Building the Kantorovich potential of five electrons on 10 sites of a kagome lattice

A finite lattice model has five electrons, at most one per site. Along two unit vectors at 60°, the sites are A (2,0), B (0,1), C (1,1), D (2,1), E (3,1), F (0,2), G (2,2), H (0,3), J (1,3), K (0,4):

     A
  B C D E
   F   G
    H J
     K

The Coulomb pair energy 60/r is rounded to w = 60, 35, 30, 23, 20, 17 at squared distances r² = 1, 3, 4, 7, 9, 12. The mean occupations are ρ = A 0.5, B 0.9, C 0.9, D 0.4, E 0.2, F 0.9, G 0.3, H 0.4, J 0.3, K 0.2. A plan is a mixture of configurations (lists of occupied sites) with these means, and V is the least mean repulsion of any plan. No quantum state with these occupations has less.

The pair energies are
   B  C  D  E  F  G  H  J  K
A 35 60 60 35 30 30 23 23 17
B    60 30 20 60 23 30 23 20
C       60 30 60 35 35 30 23
D          60 35 60 30 35 23
E             23 60 23 30 20
F                30 60 35 30
G                   35 60 30
H                      60 60
J                         60

Given any potential u on the sites, call a configuration's repulsion minus its sum of u its net energy. If c is the lowest of the 252 net energies, averaging gives V ≥ c + Σ u_i ρ_i. Start from the Fermi–Amaldi potential, 4/5 of Σ_{j≠i} w_ij ρ_j, rounded: u = A 138, B 137, C 165, D 160, E 118, F 153, G 135, H 145, J 132, K 111. The lowest is ABFGK, with c = 305 − 138 − 137 − 153 − 135 − 111 = −369, so V ≥ −369 + 726.4 = 357.4.

If every lowest configuration has at most k electrons in a set S, but ρ(S) > k, raising u on S by δ gains δ(ρ(S) − k), until a fuller configuration ties. Each step scans many sets for an S with a large gain. It lists the configurations that are lowest, then one that ties with them soonest and its present net energy.
1. S = BCF has ρ = 2.7 but gets 2 from ABFGK. BCEFK has 3 there, at 346 − 137 − 165 − 118 − 153 − 111 = −338, so δ = 31. Now u = (138, 168, 196, 160, 118, 184, 135, 145, 132, 111), c = −431, V ≥ 379.1.
2. S = ACDFH has ρ = 3.1 but gets 2 from ABFGK, BCEFK. ABDFK has 3 there, at 340 − 138 − 168 − 160 − 184 − 111 = −421, so δ = 10. Now u = (148, 168, 206, 170, 118, 194, 135, 155, 132, 111), c = −451, V ≥ 390.1.
3. S = ABCF has ρ = 3.2 but gets 3 from ABDFK, ABFGK, BCEFK. ABCFJ has 4 there, at 416 − 148 − 168 − 206 − 194 − 132 = −432, so δ = 19. Now u = (167, 187, 225, 170, 118, 213, 135, 155, 132, 111), c = −508, V ≥ 393.9.
4. S = DEGHJ has ρ = 1.6 but gets at most 1 from ABCFJ, ABCFK, ABDFK, ABFGK, BCEFK. BCEFJ has 2 there, at 371 − 187 − 225 − 118 − 213 − 132 = −504, so δ = 4. Now u = (167, 187, 225, 174, 122, 213, 139, 159, 136, 111), c = −512, V ≥ 396.3.
5. S = CDFH has ρ = 2.6 but gets at most 2 from ABCFJ, ABDFK, ABFGK, BCEFJ, BCEFK. BCDFK has 3 there, at 401 − 187 − 225 − 174 − 213 − 111 = −509, so δ = 3. Now u = (167, 187, 228, 177, 122, 216, 139, 162, 136, 111), c = −518, V ≥ 398.1.
6. S = FH has ρ = 1.3 but gets 1 from ABCFJ, ABDFK, BCDFK, BCEFJ, BCEFK. ABDFH has 2 there, at 393 − 167 − 187 − 177 − 216 − 162 = −516, so δ = 2. Now u = (167, 187, 228, 177, 122, 218, 139, 164, 136, 111), c = −520, V ≥ 398.7.
7. S = BCFGH has ρ = 3.4 but gets at most 3 from ABCFJ, ABDFH, ABDFK, ACEFH, BCDFK, BCEFJ, BCEFK. ABCGH has 4 there, at 366 − 167 − 187 − 228 − 139 − 164 = −519, so δ = 1. Now u = (167, 188, 229, 177, 122, 219, 140, 165, 136, 111), c = −523, V ≥ 399.1.
8. S = ABCDEFG has ρ = 4.1 but gets 4 from ABCFJ, ABCGH, ABDFH, ABFGH, ACEFH, BCDFK, BCEFJ, BCEFK. ABCFG has 5 there, at 423 − 167 − 188 − 229 − 219 − 140 = −520, so δ = 3. Now u = (170, 191, 232, 180, 125, 222, 143, 165, 136, 111), c = −535, V ≥ 399.4.
9. S = CDFGHJ has ρ = 3.2 but gets at most 3 from ABCFG, ABCFJ, ABCGH, ABDFH, ABFGH, ACEFH, BCDFK, BCEFJ, BCEFK. ACFGH has 4 there, at 398 − 170 − 232 − 222 − 143 − 165 = −534, so δ = 1. Now u = (170, 191, 233, 181, 125, 223, 144, 166, 137, 111), c = −538, V ≥ 399.6.
10. S = BCFH has ρ = 3.1 but gets 3 from ABCFG, ABCFJ, ABCGH, ABDFH, ABFGH, ACEFH, ACFGH, BCDFK, BCEFJ. BCEFH has 4 there, at 401 − 191 − 233 − 125 − 223 − 166 = −537, so δ = 1. Now u = (170, 192, 234, 181, 125, 224, 144, 167, 137, 111), c = −541, V ≥ 399.7.
11. S = BCDFGHJ has ρ = 4.1 but gets at most 4 from ABCFG, ABCFJ, ABCGH, ABDFH, ABFGH, ACEFH, ACFGH, BCDFK, BCEFH, BCEFJ. BCDFJ has 5 there, at 428 − 192 − 234 − 181 − 224 − 137 = −540, so δ = 1. Now u = (170, 193, 235, 182, 125, 225, 145, 168, 138, 111), c = −545, V ≥ 399.8.

The lowest configurations can now be mixed into ρ, and such a plan attains the bound:
probability | configuration | repulsion | sum of u
0.2 | BCDFK | 60 + 30 + 60 + 20 + 60 + 60 + 23 + 35 + 23 + 30 = 401 | 946
0.1 | ABCFG | 35 + 60 + 30 + 30 + 60 + 60 + 23 + 60 + 35 + 30 = 423 | 968
0.1 | ABCFJ | 35 + 60 + 30 + 23 + 60 + 60 + 23 + 60 + 30 + 35 = 416 | 961
0.1 | ABCGH | 35 + 60 + 30 + 23 + 60 + 23 + 30 + 35 + 35 + 35 = 366 | 911
0.1 | ABDFH | 35 + 60 + 30 + 23 + 30 + 60 + 30 + 35 + 30 + 60 = 393 | 938
0.1 | ACFGH | 60 + 30 + 30 + 23 + 60 + 35 + 35 + 30 + 60 + 35 = 398 | 943
0.1 | BCDFJ | 60 + 30 + 60 + 23 + 60 + 60 + 30 + 35 + 35 + 35 = 428 | 973
0.1 | BCEFH | 60 + 20 + 60 + 30 + 30 + 60 + 35 + 23 + 23 + 60 = 401 | 946
0.1 | BCEFJ | 60 + 20 + 60 + 23 + 30 + 60 + 30 + 23 + 30 + 35 = 371 | 916
Hence V = 0.2·401 + 0.1·423 + 0.1·416 + 0.1·366 + 0.1·393 + 0.1·398 + 0.1·428 + 0.1·401 + 0.1·371 = 399.8, which is 53.68 below the mean field, Σ_{i<j} w_ij ρ_i ρ_j = 453.48. Relative to that 53.68, the gap was 79% initially, 11% after step 3, 2.0% after step 6, 0.37% after step 9 and 0.19% after step 10.